Error bounds on the kinetic energy of maleimide

Maleimide, C₄H₃NO₂, is the planar ring NH–C(O)–CH–CH–C(O), numbered 1 to 5 in that order, with O6 on C2 and O7 on C5. The ring atoms lie on a circle in the yz plane, with z pointing from its centre to N1 and numbers increasing from +z towards +y, and outside bonds are radial. Its bonds, and their symmetric copies, are N1–C2 = 1.40, C2–C3 = 1.50, C3–C4 = 1.35, C2–O6 = 1.21, N–H = 1.01 and C–H = 1.09 Å. Ĥ is the Coulomb Hamiltonian of 8 π electrons (42 more are frozen) in 7 orbitals: π₁² π₂² π₃² π₄² of Hartree–Fock (RHF) in cc-pVDZ, and the 3 virtual π combinations closest to the STO-3G space. Its rounded integrals define a finite-basis problem, not the continuum one. Energies are in mEh, with totals counted from E(RHF) = −357.433 Eh. The Fock levels are π₁ −644 (30% on N1), π₂ −551 (31% each on O6 and O7), π₃ −433 (54% on N1), π₄ −422 (42% each on C3 and C4), π₅ 111 (21% each on C3 and C4), π₆ 313 (30% each on C2 and C5) and π₇ 340 (28% each on C3 and C4). Percentages are uncertified weights of orbitals on atoms and, below, of vectors in excitations i → a of the RHF determinant (only the largest are listed).

ψ is the lowest of 254 ¹A₁ states (in C₂v), and A is the kinetic energy, ½Σp² over the 8 active electrons (in Eh). Operators are projected on these states. Atomic orbitals are the valence STO-3G functions, projected on the active orbitals and Löwdin-orthogonalized. Enclose ⟨A⟩ in ψ from the means E, a and standard deviations σ, Δ of Ĥ, A in trial states φ: configuration interaction truncated by excitation rank. A sharp floor under the second level may be used. Bounds are rounded outwards. Widths are taken from the printed bounds; other table entries, intermediate steps and diagnostics use unrounded values.

As an exception, ratios quoted in the text come from the printed numbers. Bounds on sin θ are rounded up, and the worst-case cos θ down.

The one-electron matrix of A has the rounded eigenvalues 0.934, 1.326, 1.34, 1.933, 2.107, 3.037, 3.057. Filling the unrounded ones from either end with 4 pairs gives A₋ = 11.06 ≤ A ≤ A₊ = 20.27. Shell by shell, RHF gives 2×1.313 (π₁) + 2×1.757 (π₂) + 2×1.947 (π₃) + 2×1.217 (π₄) ≈ 12.47. The determinant's Δ² = 2×0.602² (π₂ → π₅) + 2×0.504² (π₁ → π₆) + 2×0.360² (π₂ → π₇) + 2×0.266² (π₄ → π₆) + 2×0.186² (π₃ → π₆) ≈ 1.3², and its σ² = 257² is 9.4% π₁ π₂ → π₅ π₆, 8.2% π₄² → π₅ π₇ and 7.6% π₂ π₃ → π₅ π₆. The second ¹A₁ level (33% π₂ → π₅), rounded down, is β = 297. A verified Cholesky factorization of Ĥ − β plus a rank-one term proves that only ψ lies below it (this step needs the whole matrix, and is not timed below).

Write ψ = φ cos θ + χ sin θ, with χ ⊥ φ. Any admixture of levels above β adds to the spread of φ's energy, so (Temple, Eckart) tan θ ≤ σ/(β − E), which for CISD is 80.63/(297 + 71.3): at worst, sin θ = 0.2139 and cos θ = 0.9768. If B ⪰ 0 has mean b in φ, Cauchy–Schwarz gives ⟨B⟩ ≥ ⟨ψ|B|φ⟩²/b ≥ (b cos θ − Δ sin θ)²/b for a positive bracket (Weinhold). Here a = 12.490 and Δ = 1.202. For B = A − 11.06 the bracket is 1.430×0.9768 − 1.202×0.2139 = 1.140, so ⟨A⟩ ≥ 11.06 + 1.140²/1.430 ≈ 11.96. For B = 20.27 − A the bracket is 7.780×0.9768 − 1.202×0.2139 = 7.342, so ⟨A⟩ ≤ 20.27 − 7.342²/7.780 ≈ 13.4.

The same steps for each trial state, with the milliseconds taken to find it, give:
φ | dimension | ms | E | σ | a | Δ | sin θ ≤ | lower | upper
RHF | 1 | <0.1 | 0.0 | 257 | 12.467 | 1.31 | 0.654 | 11.09 | 17.01
CISD | 49 | 0.2 | −71.3 | 80.6 | 12.490 | 1.20 | 0.214 | 11.96 | 13.34
CISDT | 130 | 0.9 | −71.8 | 77.9 | 12.484 | 1.19 | 0.207 | 11.98 | 13.30
CISDTQ | 218 | 2 | −75.2 | 11.9 | 12.494 | 1.19 | 0.0320 | 12.41 | 12.58
CISDTQ5 | 247 | 2 | −75.2 | 10.6 | 12.494 | 1.19 | 0.0286 | 12.42 | 12.57

Every interval contains the RHF value, 12.467, so the direction of the correlation shift is not decided. The width at CISDTQ5 is 5.5 times 0.0275, the distance from RHF's 12.4668 to the uncertified true 12.4943.

Diagonalization (uncertified) gives E₀ = −75.26 and ⟨A⟩ = 12.4943, and locates the slack. For some of the trial states, the table compares the bound on sin θ that an exact E₀ would allow with the true value, and then shows what the error χ is made of and how much it changes ⟨A⟩:
φ | E − E₀ | Eckart's √((E − E₀)/(β − E₀)) | true sin θ | χ | unsigned cosine of χ and (A − a)φ | linear term, sin 2θ ⟨χ, Aφ⟩ | ⟨A⟩ − a
CISD | 3.9 | 0.11 | 0.053 | 72% quadruples | 0.046 | −0.0059 | 0.0039
CISDT | 3.5 | 0.097 | 0.048 | 88% quadruples | 0.022 | 0.0025 | 0.011
CISDTQ | 0.053 | 0.012 | 0.0046 | 66% 6-fold excitations | 0.0031 | −3.4×10⁻⁵ | 8.3×10⁻⁵
CISDTQ5 | 0.039 | 0.011 | 0.0038 | 97% 6-fold excitations | 0.015 | 0.00013 | 0.00021

At CISDT, the bound on sin θ is 4.3 times the truth: it allows for an error only 372 above E₀, while the root-mean-square excitation is 1640. For CISDT, (A − a)φ is 74% singles and χ mainly quadruples, and taking the two as parallel overstates the linear term 45-fold.

With CISDTQ5's sin θ ≤ 0.0286, other observables are bounded too:
observable | range | RHF | a | Δ | lower | upper
dipole moment μ_z, Σqz over all charges q, about the centre of nuclear charge (in D) | [−18.6, 24.6] | −2.1 | −1.72 | 3.26 | −1.92 | −1.51
C4–C5 π bond order, ½(u†v + v†u) summed over spin, for their atomic p_x orbitals u and v, averaged over its C₂v images | [−1, 1] | 0.237 | 0.231 | 0.346 | 0.210 | 0.252